Certifying the spin gap of [4]radialene in the extended Hubbard model

The molecule is C₈H₈, with the SMILES C=C1C(=C)C(=C)C1=C. Its eight carbons, numbered in that order, have one π orbital each, and the eight bonds are 1–2–3–4, 5–6, 7–8, 2–7, 3–5 and 5–7. The Hamiltonian is H = −t Σ hᵢⱼ + U Σ nᵢ↑nᵢ↓ + V Σ (nᵢ − 1)(nⱼ − 1), where hᵢⱼ = Σσ (c†ᵢσ cⱼσ + h.c.) hops along a bond. Here t = 1, U = 6 and V = 1.5 on the bonds, so energies are in units of t.

For eight π electrons in this finite lattice model, E(S) is the lowest energy with total spin S. Which spin lies lowest, and by how much?

Bounds are rounded outwards (lower ones down, upper ones up). Gaps and percentages come from the rounded numbers.

The Hückel levels are ±2.414, ±1 (twice) and ±0.414, so eight free electrons close a shell below a gap of 0.828. Atom by atom, the frontier orbitals are (0.46, 0.19, −0.19, −0.46, 0.19, 0.46, −0.19, −0.46) at −0.414 and (0.46, −0.19, −0.19, 0.46, −0.19, 0.46, −0.19, 0.46) at 0.414. Atoms 1, 3, 6 and 7 form one sublattice, against four in the other, so Ovchinnikov's rule suggests S = 0. The table has the first four of the five possible spins.

S | multiplets | free electrons | E(S) ≤ (numerical eigenvector)
0 | 1,764 | −9.66 | −4.018
1 | 2,352 | −8.83 | −3.648
2 | 720 | −6.83 | −3.016
3 | 63 | −4.83 | −2.014

The trial states suggest Δ = E(1) − E(0) ≈ 0.370, but a positive lower bound on Δ needs a lower bound on E(1) above −4.018. We minimize ⟨H⟩ over moments for which ⟨A†B⟩ is a positive semidefinite matrix, and verify the dual solution in interval arithmetic. The sector enters as ⟨A†Z⟩ = 0 for Z = Σnᵢ − 8 and the total Sᶻ − S and S⁺, which annihilate a multiplet's top state. Moments are averaged over particle–hole conjugation and the eight permutations of the atoms that preserve H. Rung 0 draws A and B from 1, cᵢσ, nᵢ, nᵢ↑nᵢ↓, cᵢ↑cᵢ↓ and the spins Sᵢ, and each later rung adds a family, all together with adjoints, spin-rotated images and i ↔ j.

rung | added | moments | seconds | E(0) ≥ | E(1) ≥ | Δ ≥ | Δ ≤
0 | – | 34 and 56 | 0.2 | −9.657 | −8.829 | −4.811 | 6.009
1 | nᵢ↓cᵢ↑ on the 8 atoms | 42 and 73 | 0.2 | −6.082 | −5.721 | −1.703 | 2.434
2 | c†c and cc on all 28 pairs (the D, Q and G conditions) | 137 and 303 | 1.2 | −4.331 | −3.914 | 0.104 | 0.683
3 | Sᶻᵢcⱼ↑ + S⁻ᵢcⱼ↓ on the 8 bonds | 153 and 334 | 1.4 | −4.248 | −3.889 | 0.129 | 0.600
4 | nᵢcⱼ↑ on the 8 bonds | 178 and 386 | 1.5 | −4.192 | −3.848 | 0.170 | 0.544
5 | c†ⱼ↓cᵢ↑cᵢ↓ on the 8 bonds | 212 and 455 | 2.0 | −4.168 | −3.831 | 0.187 | 0.520
6 | Sᶻᵢcₖ↑ + S⁻ᵢcₖ↓ on the 10 pairs i, k two bonds apart | 265 and 574 | 3.1 | −4.136 | −3.808 | 0.210 | 0.488
7 | the spin-½ parts of c†cc, one factor per atom, on the 12 connected triples | 447 and 1001 | 22 | −4.071 | −3.746 | 0.272 | 0.423

Rung 2 is the first to prove Δ > 0, and the last bracket is 41% as wide as the expected gap. For the other spins, rung 2 without the condition on S⁺ gives E(S) ≥ −3.131 for all S ≥ 2. So the ground state is a singlet, as the sublattice count suggested, and these bounds put every other spin at least 0.272 higher. Here the sectors are small enough for verified Cholesky factorizations of H − E. With the numerical eigenvectors they give −4.0187 ≤ E(0) ≤ −4.0186 and −3.6485 ≤ E(1) ≤ −3.6484, so 0.3701 ≤ Δ ≤ 0.3703. The differences of each rung's two lower bounds, 0.361, 0.417, 0.359, 0.344, 0.337, 0.328 and 0.325 from rung 1 on, are only estimates. At rung 7, a rotation-invariant mixture with only ⟨S²⟩ ≥ 2 has 447 moments and gives E(1) ≥ −3.997, a loss of 0.251. Keeping Sᶻ = 1 but dropping the condition on S⁺ gives −3.746, with no loss at these digits.

Some uncertified moments at rung 7, beside the symmetry-averaged trial states', are:

moment | S = 0, optimum | S = 0, trial | S = 1, optimum | S = 1, trial
⟨Sᶻ₁⟩ | 0.000 | 0.000 | 0.241 | 0.241
⟨Sᶻ₂⟩ | 0.000 | 0.000 | 0.009 | 0.009
⟨h₁₂⟩ | 1.162 | 1.188 | 0.901 | 0.896
⟨h₂₃⟩ | 0.567 | 0.531 | 0.668 | 0.657
electrons per orbital at −1.000 | 1.659 | 1.653 | 1.555 | 1.541
electrons per orbital at −0.414 | 1.442 | 1.469 | 1.170 | 1.179
electrons per orbital at 0.414 | 0.558 | 0.531 | 0.830 | 0.822
electrons per orbital at 1.000 | 0.341 | 0.347 | 0.445 | 0.459

For other values of V the first rungs give these lower bounds on Δ.

V | E(0) ≤ | E(1) ≤ | difference | rung 1 | rung 2 | rung 3 | rung 4 | rung 5 | rung 6 | rung 7
0 | −3.277 | −2.993 | 0.284 | −0.411 | −0.002 | 0.101 | 0.119 | 0.131 | 0.161 | 0.196
0.75 | −3.610 | −3.289 | 0.321 | −0.919 | 0.052 | 0.114 | 0.147 | 0.162 | 0.186 | 0.230
3 | −5.357 | −4.791 | 0.566 | −4.979 | −0.578 | −0.578 | −0.251 | −0.141 | −0.113 | 0.103
6 | −24.997 | −18.978 | 6.019 | −1.820 | 4.389 | 4.389 | 5.170 | 5.237 | 5.268 | 5.564